Ising model on the breathing pyrochlore lattice, with J₁, J₂, J₃, Y and h

The infinite breathing pyrochlore lattice has sites (0,0,0), (2,2,0), (2,0,2), (0,2,2), repeated with periods (5,5,0), (5,0,5) and (0,5,5), with metric R² = x² + y² + z². Each site has a spin σ = ±1, and H = Σ J σᵢσⱼ + Σ Y σᵢσⱼσₖσₗ − Σ h σᵢ, counting each pair once, with couplings labelled by symmetry class. Y acts on every image of the regular tetrahedron (0,0,0), (2,2,0), (2,0,2), (0,2,2) (1/4 per site).

class | R² | example | pairs per site
1 | 8 | (0,0,0) to (2,2,0) | 3/2
2 | 18 | (−3,−3,0) to (0,0,0) | 3/2
3 | 38 | (0,0,0) to (5,−3,2) | 6

Bound the ground-state energy per site, E₀, for (J₁, J₂, J₃, Y, h) = (3, −1, 1, −1, 15), (5, 3, 5, −2, 56) and (12, −3, −2, −2, 5).

With spatial averages M = ⟨σ⟩, C = ⟨σᵢσⱼ⟩ and U = ⟨σᵢσⱼσₖσₗ⟩, the energy per site is E = (3/2)J₁C₁ + (3/2)J₂C₂ + 6J₃C₃ + (1/4)YU − hM. An inequality that holds in every state of a small cluster can be averaged over all the cluster's symmetry images. That makes it a linear constraint on these moments in any configuration, periodic or not. Below, a, b, c, … are the values on a cluster's sites, in order, and brackets give the classes of their pairs. Each step adds a constraint that the last optimum violates, and minimizes E again. The steps were picked from a wider search, with the final certificate known.

For (3, −1, 1, −1, 15), E = −15M + (9/2)C₁ − (3/2)C₂ + 6C₃ − (1/4)U. Term by term, E ≥ −109/4 at the moments (M, C₁, C₂, C₃, U) = (1, −1, 1, −1, 1).
On the pair a (0,0,0), b (5,−3,2) [in class 3], L₁ = ⟨(1−a)(1−b)⟩ = 1 − 2M + C₃ ≥ 0. It was −2 at the last optimum; now linear programming gives E ≥ −61/4 at (1, −1, 1, 1, 1).
On (0,0,0), (2,2,0) [in class 1], L₂ = ⟨(1−a)(1−b)⟩ = 1 − 2M + C₁ ≥ 0. It was −2; now E ≥ −49/4 at (0, −1, 1, −1, 1).
On the equilateral triangle a (0,0,0), b (2,2,0), c (2,0,2) [all pairs in class 1], ⟨(a+b+c)²⟩ = 3 + 6C₁ ≥ 1, as the sum is odd, so L₃ = 1 + 3C₁ ≥ 0. It was −2; now E ≥ −41/4 at (1/3, −1/3, 1, −1/3, 1).
On the regular tetrahedron a (0,0,0), b (2,2,0), c (2,0,2), d (0,2,2) [all pairs in class 1], ⟨(a+b+c+d−1)²⟩ = 5 − 8M + 12C₁ ≥ 1, so L₄ = 1 − 2M + 3C₁ ≥ 0. It was −2/3; now E ≥ −37/4 at (1/2, 0, 1, 0, 1).
On the regular tetrahedron a (0,0,0), b (2,2,0), c (2,0,2), d (0,2,2), add these lines, whose means follow the arrows:
  −2(a + b + c + d) → −8M
  ab + ac + ad + bc + bd + cd → 6C₁
  −abcd → −U
Over 2⁴ states the least sum is −3, so L₅ = 3 − 8M + 6C₁ − U ≥ 0. It was −2, but (0, −1/3, 1, −1, 1) still reaches −37/4.
On (−3,−3,0), (0,0,0), (2,0,2) [bc in class 1; ab in 2; ac in 3], (a−b+c)² ≥ 1 gives L₆ = 1 − C₁ − C₂ + C₃ ≥ 0. It was −2/3; now E ≥ −35/4 at (1/2, 0, 1, 0, −1).
The certificate is E + 35/4 = (21/4)L₁ + (5/4)L₄ + (1/4)L₅ + (3/4)L₆ + (3/4)(1 − C₂), in which no term is negative. From above, a search of periodic cells suggests σ = −1 only at (0,−3,−3), (−3,0,−3), (−3,−3,0), (0,0,0), with periods (10,0,0), (0,10,0), (0,0,10) (16-site cell). Per cell 12 of 24, 0 of 24 and 48 of 96 pairs are antiparallel, which matches the optimum, so E₀ = −35/4.
Relative to the ordering energy (a uniformly random configuration’s energy minus this one’s), 35/4, the gap went 211%, 74%, 40%, 17%, 5.7%, 5.7%, 0, and dropping one constraint reopens it to 74% (L₁), 5.7% (L₄), 5.7% (L₅) or 5.7% (L₆). For general couplings the multipliers are (3Y + 3h − 3J₁ − 12J₃)/4 on L₁, (3J₁ + 12J₃ + Y − h)/4 on L₄, −Y/4 on L₅, (3J₁ + 36J₃ − 3Y − 3h)/4 on L₆ and (3Y + 3h − 3J₁ − 6J₂ − 36J₃)/4 on (1 − C₂). Varying Y alone, the proof holds for −2 ≤ Y ≤ 0.

For (5, 3, 5, −2, 56), E = −56M + (15/2)C₁ + (9/2)C₂ + 30C₃ − (1/2)U. With L₁ to L₆, E ≥ −75/2 at (0, −1/3, −1, −1, 1).
On (−3,0,−3), (−3,−3,0), (0,0,0) [all pairs in class 2], (a+b+c)² ≥ 1 gives L₇ = 1 + 3C₂ ≥ 0. It was −2; now E ≥ −69/2 at (0, −1/3, −1/3, −1, 1).
On (−5,2,−3), (0,0,0), (−3,5,2) [all pairs in class 3], (a+b+c)² ≥ 1 gives L₈ = 1 + 3C₃ ≥ 0. It was −2; now E ≥ −185/6 at (1/3, −1/9, −1/3, −1/3, −1/3).
On a (0,−3,−3), b (5,−5,0), c (0,0,0), d (2,2,0), e (5,−3,2), f (2,0,2), add:
  −3(a + c + e + f) − 4d → −16M
  2(cd + df) + cf − be → 4C₁
  ac + ef → 2C₂
  2(ad + af + ce + de) + ab + bf → 10C₃
  ae − bc → 0, in a further class 4, with R² = 50
Over 2⁶ states the least sum is −8, so L₉ = 4 − 8M + 2C₁ + C₂ + 5C₃ ≥ 0. It was −8/9; now E ≥ −57/2 at (3/7, 5/21, −1/3, −1/7, 1).
On a (−3,0,−3), b (−5,2,−3), c (−3,−3,0), d (0,0,0), e (−5,5,0), f (0,2,2), add:
  −3(a + b + d + f) − 4c → −16M
  ab + df → 2C₁
  2(ac + cd) + ad − be → 4C₂
  2(af + bc + bd + cf) + ae + ef → 10C₃
  bf − de → 0, in class 4
Over 2⁶ states the least sum is −8, so L₁₀ = 4 − 8M + C₁ + 2C₂ + 5C₃ ≥ 0. It was −4/7; now E ≥ −167/6 at (1/3, 1/9, 1/9, −1/3, 1).
The certificate is E + 167/6 = 14L₁ + (1/2)L₅ + (1/3)L₈ + (3/2)L₉ + (3/2)L₁₀. Take σ = −1 only where z ≡ 0, 7 mod 15 (12-site cell). Per cell 8 of 18, 8 of 18 and 48 of 72 pairs are antiparallel, which matches the optimum, so E₀ = −167/6.
Relative to the ordering energy, 167/6, the gap went 35%, 24%, 11%, 2.4%, 0, and dropping one constraint reopens it to 23% (L₁), 2.4% (L₅), 1.8% (L₉) or 2.4% (L₁₀). Dropping just L₈ costs nothing. The simpler choice of σ = −1 only where x + z ≡ 4 mod 5 (4-site cell) has moments (1/2, 0, 0, 0, −1), so the certificate's nonzero term is L₈ = 1, and it lies (1/3)·1 = 1/3 above the lower bound.

For (12, −3, −2, −2, 5), E = −5M + 18C₁ − (9/2)C₂ − 12C₃ − (1/2)U. With L₁ to L₁₀, E ≥ −23 at (0, −1/3, 1, 1, 1).
On (0,0,0), (2,2,0), (5,−3,2) [ab in 1; ac, bc in 3], (a+b−c)² ≥ 1 gives L₁₁ = 1 + C₁ − 2C₃ ≥ 0. It was −4/3; now E ≥ −15 at (0, −1/3, 1, 1/3, 1).
On the sites of L₆, (b+c−a)² ≥ 1 gives L₁₂ = 1 + C₁ − C₂ − C₃ ≥ 0. It was −2/3; now E ≥ −12 at (0, −1/3, 1/3, 1/3, 1).
On a (0,−3,−3), b (7,−3,0), c (0,0,0), d (2,2,0), e (5,−3,2), f (2,0,2) [be, cd, cf, df in 1; ac, ef in 2; ad, af, bf, ce, de in 3; ae, bd in 4; ab, bc in a further class 5, with R² = 58], ⟨(c+d+2f−a−b−e)²⟩ = 9 + 12C₁ − 6C₂ − 14C₃ ≥ 1, so L₁₃ = 4 + 6C₁ − 3C₂ − 7C₃ ≥ 0. It was −4/3; now E ≥ −10 at (0, −1/3, −1/9, 1/3, 1).
On a (2,−3,−5), b (0,−3,−3), c (7,−3,0), d (0,0,0), e (2,2,0), f (5,−3,2), g (2,0,2) [ab, cf, de, dg, eg in 1; bd, fg in 2; ad, be, bg, cg, df, ef in 3; ac, ae, bf, ce in 4; af, ag, bc, cd in 5], ⟨(a+b+c−d−e+f−g)²⟩ = 7 + 10C₁ − 4C₂ − 12C₃ ≥ 1, so L₁₄ = 3 + 5C₁ − 2C₂ − 6C₃ ≥ 0. It was −4/9; now E ≥ −19/2 at (0, −1/3, 2/3, 0, 1).
On a (−3,0,−3), b (−3,−3,0), c (0,0,0), d (2,2,0), e (2,0,2), f (0,2,2), add:
  cd + ce + cf + de + df + ef → 6C₁
  −(ac + bc) − 2ab → −4C₂
  −(af + bf) − 2(ad + be) → −6C₃
  −cdef → −U
Over 2⁶ states the least sum is −5, so L₁₅ = 5 + 6C₁ − 4C₂ − 6C₃ − U ≥ 0. It was −2/3; now E ≥ −28/3 at (0, −1/3, 1/3, 1/9, 1).
The certificate is E + 28/3 = (1/12)L₃ + (5/2)L₄ + (7/4)L₁₄ + (1/4)L₁₅ + (1/4)(1 − U). Take σ = −1 only at (−3,0,−3), (5,2,−3), (−3,−3,0), (0,0,0), (−8,2,0), (5,5,0), (5,−3,2), (−8,0,2), (0,2,2), (−3,5,2), (5,0,5), (−3,2,5), with periods (10,5,−5), (10,−5,5), (5,10,5) (24-site cell). Per cell 24 of 36, 12 of 36 and 64 of 144 pairs are antiparallel, which matches the optimum, so E₀ = −28/3.
Relative to the ordering energy, 28/3, the gap went 146%, 61%, 29%, 7.1%, 1.8%, 0, and dropping one constraint reopens it to 1.8% (L₃), 4.5% (L₄), 7.1% (L₁₄) or 1.8% (L₁₅). As M = (1/2)L₃ − (1/2)L₄, any configuration within ε of E₀ has −(1/5)ε ≤ M ≤ 6ε.

The searches whose results were kept took 1 s.